Contact forces on a line: energy bounds for AAABBB with masses 3 : 2

Particles on a continuous line, at zero total momentum, have H = Σpᵢ²/2mᵢ − Σgᵢⱼ δ(xᵢ − xⱼ), with ħ = 1, masses m_A = 3 and m_B = 2, and couplings g_AA = 3, g_AB = 2 and g_BB = 1. Like particles are bosons. Bound the bottom E of the spectrum of AAABBB, and test its stability.

Bounds given as decimals are rounded outwards (lower ones down, upper ones up), and decimal values of ε down. Percentages come from the printed numbers.

Pairs. If the kinetic energy is shared out as Σaᵢⱼpᵢⱼ², with pᵢⱼ conjugate to xᵢ − xⱼ, each attractive pair contributes at least −g²/4a. With μ the reduced mass, the naive a = 1/(10μ) drops the pairs' overall motion, and Hall and Post's a = (mᵢ + mⱼ)/(2μΣm) does not. Their optimized version also mixes spectators' momenta into each pᵢⱼ (particles are numbered alphabetically). Percentages are gaps to the best upper bound, relative to its size.
The attractive pairs AA, AB and BB get a = (1/15, 1/12, 1/10) and E ≥ 3 × (−135/4) + 9 × (−12) + 3 × (−5/2) = −867/4 (136%), or a = (2/15, 5/36, 2/15) and E ≥ 3 × (−135/8) + 9 × (−36/5) + 3 × (−15/8) = −2421/20 (32%). With p₁₂ = (p₁ − p₂)/2, p₁₄ = (p₁ − p₄)/2 + (1/6)(p₂ + p₃ + p₅ + p₆) and p₄₅ = (p₄ − p₅)/2, the shares can be a = (0.16049, 0.13888, 0.086419), rounded down, and E ≥ −115.55 (26%).

Orderings. Cut space into the orderings of the particles, and split each contact's g into shares y and y′ for the two orderings that meet there. In one ordering, give the particles numbers u that step up by y from left to right. Completing the squares |∂ᵢΨ + 2mᵢuᵢΨ|², with Σmu shifted to 0, absorbs those shares and leaves the energy ε = −2[Σmu² − (Σmu)²/Σm], so E ≥ min ε. One choice is y = g/2. Another is Barta's, 2mᵢuᵢ = −∂ᵢ ln ψ for ψ = exp(−Σκᵢⱼ|xᵢ − xⱼ|) with κ = μg, and then ε is ψ's local energy. Mirror images are counted together.
Here κ = 9/2 (AA), 12/5 (AB) and 1 (BB).
ordering | ε for y = g/2 | 2mu from ψ | its ε
AAABBB | −469/5 | −81/5, −36/5, 9/5, 26/5, 36/5, 46/5 | −469/5
AABABB | −451/5 | −81/5, −36/5, 2/5, 33/5, 36/5, 46/5 | −469/5
AABBAB | −83 | −81/5, −36/5, 2/5, 12/5, 57/5, 46/5 | −2417/25
AABBBA | −361/5 | −81/5, −36/5, 2/5, 12/5, 22/5, 81/5 | −2561/25
ABAABB | −95 | −81/5, −22/5, −12/5, 33/5, 36/5, 46/5 | −2273/25
ABABAB | −436/5 | −81/5, −22/5, −12/5, 12/5, 57/5, 46/5 | −469/5
ABABBA | −379/5 | −81/5, −22/5, −12/5, 12/5, 22/5, 81/5 | −2489/25
ABBAAB | −439/5 | −81/5, −22/5, −12/5, 12/5, 57/5, 46/5 | −469/5
BAAABB | −541/5 | −46/5, −57/5, −12/5, 33/5, 36/5, 46/5 | −2129/25
BAABAB | −499/5 | −46/5, −57/5, −12/5, 12/5, 57/5, 46/5 | −2201/25
Halving is limited by BAAABB, where u = (0, 1, 5/2, 4, 5, 11/2) and E ≥ −2[721/4 − (87/2)²/15] = −541/5 (18%). Barta's choice is limited by AABBBA, and gives E ≥ −2561/25 (11%).

Best shares. Maximizing min ε, with y + y′ ≥ g at each contact, is a convex problem, whose solution is rounded here. The last column compares its multipliers with the orderings' probabilities in the best one-term trial state, each rounded so that they add up to 1.
ordering | y | ε | probability
AAABBB | 1.5, 1.5, 0.958, 0.5, 0.5 | −92.00 | 0.107 / 0.104
AABABB | 1.5, 1.172, 1.042, 0.766, 0.5 | −91.98 | 0.099 / 0.100
AABBAB | 1.5, 1.183, 0.5, 1.234, 0.583 | −92.03 | 0.082 / 0.081
AABBBA | 1.5, 1.196, 0.5, 0.5, 1.417 | −91.98 | 0.051 / 0.048
ABAABB | 1.394, 0.828, 1.5, 0.772, 0.5 | −92.02 | 0.109 / 0.109
ABABAB | 1.401, 0.817, 0.982, 1.228, 0.585 | −91.97 | 0.090 / 0.088
ABABBA | 1.412, 0.804, 1, 0.5, 1.415 | −92.02 | 0.056 / 0.053
ABBAAB | 1.404, 0.5, 1.018, 1.5, 0.588 | −91.98 | 0.090 / 0.088
BAAABB | 0.606, 1.5, 1.5, 0.786, 0.5 | −92.00 | 0.173 / 0.182
BAABAB | 0.599, 1.5, 1, 1.214, 0.596 | −92.00 | 0.143 / 0.147
So E ≥ −92.03, and with six decimals in y, E ≥ −91.994 (0.066%, 0.1 s).

Upper bounds. The state exp(−Σ c × gap between neighbours) is continuous if each rate c depends only on the two groups that the gap separates, and an ordering then has weight Π1/c, as does its mirror image.
Barta's ψ has c = 81/5 (A|AABBB), 46/5 (B|AAABB), 117/5 (AA|ABBB), 103/5 (AB|AABB), 82/5 (BB|AAAB), 108/5 (AAA|BBB) and 23 (AAB|ABB), and the weighted mean of its ε gives E ≤ −91.81. Rates (16, 9.6, 23, 21, 17, 22, 23) give −91.839, and a sum of six such terms gives −91.933 (4.5 s).

Result. The same method bounds the fragments, whose energies are the break-up thresholds. For the whole cluster, −91.994 ≤ E ≤ −91.933. The thresholds obey E(AAABB) ≥ −65.478, E(AAAB) + E(BB) ≥ −44.478, E(AABBB) ≥ −40.974 and E(BBB) + E(AAA) ≥ −29.000, and the rest are no lower than the last, so AAABBB is stable by at least 26.